He₂³⁺ at a bond length of 2 in a magnetic field of 30: a moment bootstrap for the energy, and which identities to add

An electron moves around two fixed nuclei on the z axis: A, of charge 2, at z = −1, and B, of charge 2, at z = 1. Its distances are a from A, b from B and ρ from the axis. A magnetic field of strength 30 is parallel to z. In the symmetric gauge, and with spin left out, it adds 30²/8 times the squared distance from the axis. E is the lowest level with angular momentum 0 about the z axis. In atomic units, without the constant Coulomb energy between A and B,
  H = −∇²/2 + V, with V = −2/a − 2/b + 225ρ²/2.
A large variational calculation gives E ≈ 7.5864 (computed), and the continuum starts at 15. The task is to prove a lower bound without a basis set.

Use the prolate spheroidal coordinates λ = (a + b)/2 and μ = (a − b)/2, and let p = λ² − μ², so that λ ≥ 1, −1 ≤ μ ≤ 1 and V = 225(1 − μ²)(λ² − 1)/2 − 4λ/p. The lowest state is unique and has no nodes, so it is a function of λ and μ that is even in μ. With Δ = ∇²,
  |∇λ|² = (λ² − 1)/p, |∇μ|² = (1 − μ²)/p, ∇λ·∇μ = 0, Δλ = 2λ/p, Δμ = −2μ/p.

Let ψ be the lowest state, ⟨X⟩ the mean of X with weight |ψ|², and g = ∇ ln ψ. For any function f, ⟨f(H − E)⟩ = 0, which after integrating by parts reads
  ⟨f|g|²/2 + f(V − E) − Δf/4⟩ = 0.
For any vector field Y, integrating by parts gives
  ⟨Y·g + div Y/2⟩ = 0,
where div(h∇v) = ∇h·∇v + hΔv. Here Y and ∇f must stay bounded near the charges, have no jumps, and grow at most like a power, so that no boundary term is left. The bootstrap keeps a few of these identities, forgets that they come from a wave function, and allows any probability distribution of the configuration and of g that satisfies them. The bound is the lowest energy of any allowed distribution. An identity that this distribution already satisfies can't improve it alone. One that it violates may not either, if other distributions tie with it. To prove a bound, add the identities with multipliers, so that f and Y become sums. Completing the square in g gives
  ⟨f(V − E) − Δf/4 + div Y/2 − |Y|²/(2f)⟩ ≤ 0, provided that f ≥ 0.
So if the function in these brackets is nowhere negative with E₀ in place of E, then (E − E₀)⟨f⟩ ≥ 0, and E ≥ E₀. “Proved” means that this was verified rigorously for all configurations by Bernstein subdivision. Proved bounds are rounded down, and the gaps and their percentages come from the bounds and E as printed. Limits are for ε → 0⁺, and a vanishing probability can still add to a mean that is large there. The distributions are rounded, so they meet even the kept identities only to within about 3% of their terms.

Each round scans a list of 26 simple identities for single additions, taking each f with its matching Y. It also looks for groups, by adding all the identities up to some degree and, if they gain, dropping the least useful in turn. It sets aside additions that gain too little, are numerically doubtful, or would bring more than 6 new identities or 17 in all. Of the rest it keeps the one with the largest estimate of ln(old gap/new gap)/(n + 1), even if another has a better bound. Here n is the number of identities added, and the gap is to the computed E. Any other additions shown are picked afterwards, and only if their bounds are worse and don't nearly tie. The tests on the distributions also come afterwards, and play no part in the choice.

Start with (1) and (2):
  (1) f = 1: ⟨|g|²⟩/2 + 225⟨(1 − μ²)(λ² − 1)⟩/2 − 4⟨λ/p⟩ − E = 0.
  (2) Y = ∇λ: ⟨∇λ·g⟩ + ⟨λ/p⟩ = 0.
With f = 1 and Y = 4∇λ, E ≥ −8 is proved, which leaves a gap of 16 to the computed E.
The allowed distribution with the lowest energy is about this one (computed), which no wave function has:
  probability 1 at λ = 1.5, μ = 1 (on the axis, 0.50 from B), with g = −4∇λ
  probability 5.6ε at λ = 1 + ε, μ = 1 (at B), with g = −4∇λ

Round 1. Some of the candidate identities, tested on this distribution with E = −8:
  (3) f = λ: ⟨λ|g|²⟩/2 − ⟨λ/p⟩/2 − 4⟨λ²/p⟩ + 225⟨λ(1 − μ²)(λ² − 1)⟩/2 − E⟨λ⟩ = 0.
    Here the left side is 12.0 − 2.0 − 18.4 + 0 + 12.0 ≈ 3.6.
  (4) Y = λ∇λ: ⟨λ∇λ·g⟩ + 3⟨λ²/p⟩/2 − ⟨1/p⟩/2 = 0.
    Here the left side is −6.00 + 6.90 − 1.80 ≈ −0.90.
  (5) Y = μ∇μ: ⟨μ∇μ·g⟩ + ⟨1/p⟩/2 − 3⟨μ²/p⟩/2 = 0.
    Here the left side is 0 + 1.80 − 5.40 ≈ −3.60.
  (6) Y = λ²μ∇μ: ⟨λ²μ∇μ·g⟩ + ⟨λ²/p⟩/2 − 3⟨λ²μ²/p⟩/2 = 0.
    Here the left side is 0 + 2.30 − 6.90 ≈ −4.60.
Adding identities to those kept so far would give (computed):
  (3) and (4): no gain (meaning under about 1% of what is left to gain)
  (5): E ≥ −3.2
  (6): E ≥ −2.3
Keep (6). With f = 1 and Y = 2.9∇λ − 2λ²μ∇μ, E ≥ −2.4 is proved, which leaves a gap of 10.
The allowed distribution with the lowest energy is about this one (computed), which no wave function has:
  probability 0.62 at λ = 1, μ = 0.58 (between A and B, 0.42 from B), with g = −2.9∇λ + 1.16∇μ
  probability 0.38 at λ = 3, μ = 1 (on the axis, 2.0 from B), with g = −2.9∇λ + 18∇μ

Round 2. Some of the candidate identities, tested on this distribution with E = −2.4:
  (7) Y = λμ∇μ: ⟨λμ∇μ·g⟩ + ⟨λ/p⟩/2 − 3⟨λμ²/p⟩/2 = 0.
    Here the left side is 0.417 + 0.538 − 0.685 ≈ 0.270.
  (5) as above.
    Here the left side is 0.417 + 0.491 − 0.543 ≈ 0.365.
  (8) Y = μ⁴∇λ: ⟨μ⁴∇λ·g⟩ + ⟨λμ⁴/p⟩ = 0.
    Here the left side is −1.10 + 0.25 ≈ −0.85.
Adding identities to those kept so far would give (computed):
  (7): E ≥ 0.2
  (5): E ≥ 1.6
  (8): E ≥ 3.6
Keep (8). With f = 1 and Y = (11 − 10μ⁴)∇λ − 4.6λ²μ∇μ, E ≥ 3.5 is proved, which leaves a gap of 4.1.

Round 3. Some of the candidate identities:
  (9) f = μ²: ⟨μ²|g|²⟩/2 − ⟨(1 − μ²)/p⟩/2 + ⟨μ²/p⟩ − 4⟨λμ²/p⟩ + 225⟨μ²(1 − μ²)(λ² − 1)⟩/2 − E⟨μ²⟩ = 0.
Adding identities to those kept so far would give (computed):
  (5) and (9): E ≥ 6.0
  (3) and (4): no gain
Keep (5) and (9). Leaving one of them out would give, for example (computed):
  (5) alone: E ≥ 4.6
  (9) alone: E ≥ 3.7
With f = 1 + 2.7μ² and Y = (16.2 − 3μ⁴)∇λ + (44μ − 46λ²μ)∇μ, E ≥ 5.95 is proved, which leaves a gap of 1.6.
The allowed distribution with the lowest energy is about this one (computed), which no wave function has:
  probability 0.851 at λ = 1.118, μ = 0.89 (0.23 from B), with g = −4.56∇λ + 3.83∇μ
  probability 0.082 at λ = 1, μ = 0.73 (between A and B, 0.27 from B), with g = −6.29∇λ + 0.6∇μ
  probability 0.063 at λ = 1.09, μ = 0 (in the midplane), with g = −16.2∇λ
  probability 0.004 at λ = 6, μ = 1 (on the axis, 5.0 from B), with g = −3.6∇λ + 436∇μ

Round 4. Some of the candidate identities, tested on this distribution with E = 5.95:
  (10) f = λ²: ⟨λ²|g|²⟩/2 − ⟨(λ² − 1)/p⟩/2 − ⟨λ²/p⟩ − 4⟨λ³/p⟩ + 225⟨λ²(1 − μ²)(λ² − 1)⟩/2 − E⟨λ²⟩ = 0.
    Here the left side is 12.1 − 0.2 − 2.6 − 11.5 + 7.8 − 8.1 ≈ −2.5.
  (11) Y = λ²∇λ: ⟨λ²∇λ·g⟩ + 2⟨λ³/p⟩ − ⟨λ/p⟩ = 0.
    Here the left side is −3.36 + 5.73 − 2.31 ≈ 0.06.
  (3) as above.
    Here the left side is 10.2 − 1.2 − 10.3 + 7.0 − 6.7 ≈ −1.0.
  (4) as above.
    Here the left side is −2.63 + 3.85 − 1.04 ≈ 0.18.
  (12) Y = μ⁵∇μ: ⟨μ⁵∇μ·g⟩ + 5⟨μ⁴/p⟩/2 − 7⟨μ⁶/p⟩/2 = 0.
    Here the left side is 0.84 + 3.04 − 3.33 ≈ 0.55.
  (13) f = λ³: ⟨λ³|g|²⟩/2 − 3⟨λ(λ² − 1)/p⟩/2 − 3⟨λ³/p⟩/2 − 4⟨λ⁴/p⟩ + 225⟨λ³(1 − μ²)(λ² − 1)⟩/2 − E⟨λ³⟩ = 0.
    Here the left side is 18.0 − 0.8 − 4.3 − 13.2 + 8.7 − 13.2 ≈ −4.8.
  (14) Y = λ³∇λ: ⟨λ³∇λ·g⟩ + 5⟨λ⁴/p⟩/2 − 3⟨λ²/p⟩/2 = 0.
    Here the left side is −6.28 + 8.26 − 3.85 ≈ −1.87.
  (15) Y = μ²∇λ: ⟨μ²∇λ·g⟩ + ⟨λμ²/p⟩ = 0.
    Here the left side is −1.69 + 1.74 ≈ 0.05.
Adding identities to those kept so far would give (computed):
  (10) and (11): no gain
  (3) and (4): no gain
  (12): E ≥ 6.62
  (13) and (14): no gain
  (15): E ≥ 6.12
Keep (12). With f = 1 + 2.3μ² and Y = (15.3 − 3.8μ⁴)∇λ + (41μ − 44.4λ²μ + 4μ⁵)∇μ, E ≥ 6.6 is proved, which leaves a gap of 0.99.
The allowed distribution with the lowest energy is about this one (computed), which no wave function has:
  probability 0.62 at λ = 1.159, μ = 0.92 (0.24 from B), with g = −4.27∇λ + 4.93∇μ
  probability 0.25 at λ = 1.053, μ = 0.34 (0.71 from B), with g = −12∇λ + 2.2∇μ
  probability 0.13 at λ = 1, μ = 0.53 (between A and B, 0.47 from B), with g = −9.11∇λ + 0.99∇μ
  probability 0.51ε at λ = 1 + ε, μ = 1 (at B), with g = −3.48∇λ − 0.18∇μ

Round 5. Some of the candidate identities, tested on this distribution with E = 6.6:
  (16) Y = μ⁶∇λ: ⟨μ⁶∇λ·g⟩ + ⟨λμ⁶/p⟩ = 0.
    Here the left side is −1.11 + 1.14 ≈ 0.03.
  (7) as above.
    Here the left side is 1.25 + 1.07 − 2.34 ≈ −0.02.
  (3) as above.
    Here the left side is 9.93 − 1.07 − 9.56 + 7.11 − 7.34 ≈ −0.93.
  (4) as above.
    Here the left side is −2.47 + 3.59 − 0.97 ≈ 0.15.
Adding identities to those kept so far would give (computed):
  (16): E ≥ 6.85
  (7): no gain
  (3) and (4): no gain
Keep (16). With f = 1 + 1.2μ² and Y = (14.43 − 25.6μ⁴ + 20μ⁶)∇λ + (29.5μ − 32.82λ²μ + 4.5μ⁵)∇μ, E ≥ 6.83 is proved, which leaves a gap of 0.76.
One more round was tried, but did not end in a better proved bound.

With 8 identities, the gap is 4.9% of the first one, and 10% of the binding energy.